Replacing the long-range repulsion in a C₁₂H₁₂ non-Kekulé diradical with one square by a short-range lower bound

The molecule is C₁₂H₁₂, with the SMILES [CH2]C([CH2])=CC1=CC(C=C)=C1C=C. Its 12 carbons, numbered in that order, have one π orbital each, and the 12 bonds are 1–2–3, 4–5–6–7–8–9, 10–11–12, 2–4, 5–10 and 7–10. The Hamiltonian is H = −t Σ hᵢⱼ + U Σ nᵢ↑nᵢ↓ + Σ Vᵢⱼ(nᵢ − 1)(nⱼ − 1), where hᵢⱼ = Σσ (c†ᵢσ cⱼσ + h.c.) hops along a bond. Here t = 2.4 eV and U = 11.13 eV. The geometry is idealized as flat, with bonds of 1.4 Å, regular rings, radial bonds from the rings and 120° angles in the chains; 1–2–4–5, 2–4–5–10, 10–7–8–9 and 5–10–11–12 are trans. The last sum has each pair of atoms once. At r Å apart, Vᵢⱼ is the Mataga–Nishimoto form U/(1 + Ur/14.4) rounded to 0.01 eV, which at the shortest distances gives 5.35 eV at 1.40 Å, 4.40 eV at 1.98 Å and 3.87 eV at 2.425 Å.

E₀ is the lowest energy of this finite Pariser–Parr–Pople model with 12 π electrons. How much of the repulsion can a short-range model keep, while staying below it as an operator?

Bounds are rounded outwards (lower ones down, upper ones up), and the uniform repulsion W is rounded down. Errors come from the printed numbers.

Up to one-body terms the repulsion is ½Σᵢⱼ Vᵢⱼnᵢnⱼ, with Vᵢᵢ = U. Some of its rows are:
atom 1: 11.13, 5.35, 3.87, 3.87, 2.88, 2.49, 2.09, 1.74, 1.62, 2.29, 2.04, 1.71
atom 2: 5.35, 11.13, 5.35, 5.35, 3.87, 3.28, 2.59, 2.09, 1.93, 2.83, 2.38, 1.95
atom 3: 3.87, 5.35, 11.13, 3.87, 3.52, 3.53, 2.64, 2.16, 2.09, 2.64, 2.16, 1.83
atom 4: 3.87, 5.35, 3.87, 11.13, 5.35, 3.71, 3.08, 2.37, 2.09, 3.71, 3.08, 2.38
atom 5: 2.88, 3.87, 3.52, 5.35, 11.13, 5.35, 4.40, 3.08, 2.59, 5.35, 3.71, 2.83
atom 6: 2.49, 3.28, 3.53, 3.71, 5.35, 11.13, 5.35, 3.71, 3.28, 4.40, 3.08, 2.59

Put xᵢ = nᵢ − 1, so that Σxᵢ = 0; all eigenvalues below are on such neutral vectors. If V − W is positive semidefinite on them, dropping ½x·(V − W)x can only lower the energy. This is Onsager's argument, and it leaves the repulsion W and a one-body potential. The simpler model's ground state, tried in the full H, also gives an upper bound. A uniform on-site W can be as large as V's least eigenvalue, 4.482 eV, whose charge pattern is (0.03, −0.15, 0.03, 0.25, −0.47, 0.33, −0.46, 0.21, −0.09, 0.51, −0.25, 0.07). With W = 4.48 eV, the dropped term's mean in H's numerical ground state is spread over V's eigenvectors as follows.

eigenvalue v | ⟨x²⟩ along it | ½(v − 4.48)⟨x²⟩
4.482 | 0.5028 | 0.001
4.831 | 0.4775 | 0.084
5.115 | 0.4615 | 0.147
5.315 | 0.4205 | 0.176
6.128 | 0.3874 | 0.319
6.405 | 0.2793 | 0.269
7.180 | 0.2110 | 0.285
7.442 | 0.1898 | 0.281
10.450 | 0.1182 | 0.353
11.817 | 0.0620 | 0.227
16.515 | 0.0416 | 0.250

A small semidefinite program then chooses, for each of three ranges, a W that is positive semidefinite on neutral vectors and makes that mean nearly least, and V − W ⪰ 0 is checked exactly after rounding. The longest-ranged W is not shown. The table has each entry where some W isn't 0.

atom or pair | V | W on-site | W up to one bond
1 | 11.13 | 7.26 | 6.64
2 | 11.13 | 3.75 | 6.48
3 | 11.13 | 6.79 | 6.87
4 | 11.13 | 5.58 | 6.26
5 | 11.13 | 3.74 | 5.53
6 | 11.13 | 5.16 | 5.95
7 | 11.13 | 3.87 | 5.86
8 | 11.13 | 4.86 | 6.32
9 | 11.13 | 5.79 | 7.12
10 | 11.13 | 4.51 | 5.38
11 | 11.13 | 4.32 | 7.07
12 | 11.13 | 6.46 | 7.95
1–2 | 5.35 | 0 | 1.05
2–3 | 5.35 | 0 | 1.21
2–4 | 5.35 | 0 | 0.89
4–5 | 5.35 | 0 | 0.72
5–6 | 5.35 | 0 | 0.50
5–10 | 5.35 | 0 | 0.45
6–7 | 5.35 | 0 | 0.66
7–8 | 5.35 | 0 | 0.88
7–10 | 5.35 | 0 | 0.50
8–9 | 5.35 | 0 | 1.07
10–11 | 5.35 | 0 | 0.76
11–12 | 5.35 | 0 | 1.91

Each interacting model's energy is certified by Barta's inequality in Lieb's cone of spin-reflection-positive states, in about 8.0 s. The best determinant found, with Sᶻ = 1, gives −18.362 eV, which is 1.910 eV above the last row's upper bound. Errors are measured from that bound, as shares of this correlation energy.

W | largest eigenvalue of V − W | dropped term's mean in H's state | Σ⟨nᵢ↑nᵢ↓⟩ in the simpler model | E₀ ≥ | E₀ ≤ | lower bound's error
none (Hartree) | 16.52 | 9.451 | degenerate | −33.493 | – | 692%
uniform on-site | 12.04 | 2.392 | 1.89 | −23.017 | −19.838 | 144%
on-site | 11.26 | 1.662 | 1.78 | −22.166 | −19.988 | 99%
up to one bond | 8.27 | 0.764 | 1.67 | −21.095 | −20.204 | 43%
up to two bonds | 5.83 | 0.407 | 1.63 | −20.699 | −20.251 | 22%
all of V | 0.00 | 0.000 | 1.58 | −20.273 | −20.272 | –

Cutting V off in the fluctuations x, while keeping the one-body potential, isn't safe. Taking U alone or U and the bonds' Vᵢⱼ as W leaves least eigenvalues of −6.65 and −8.43 eV in V − W, and gives energies of about −14.043 and −20.270 eV, both above E₀.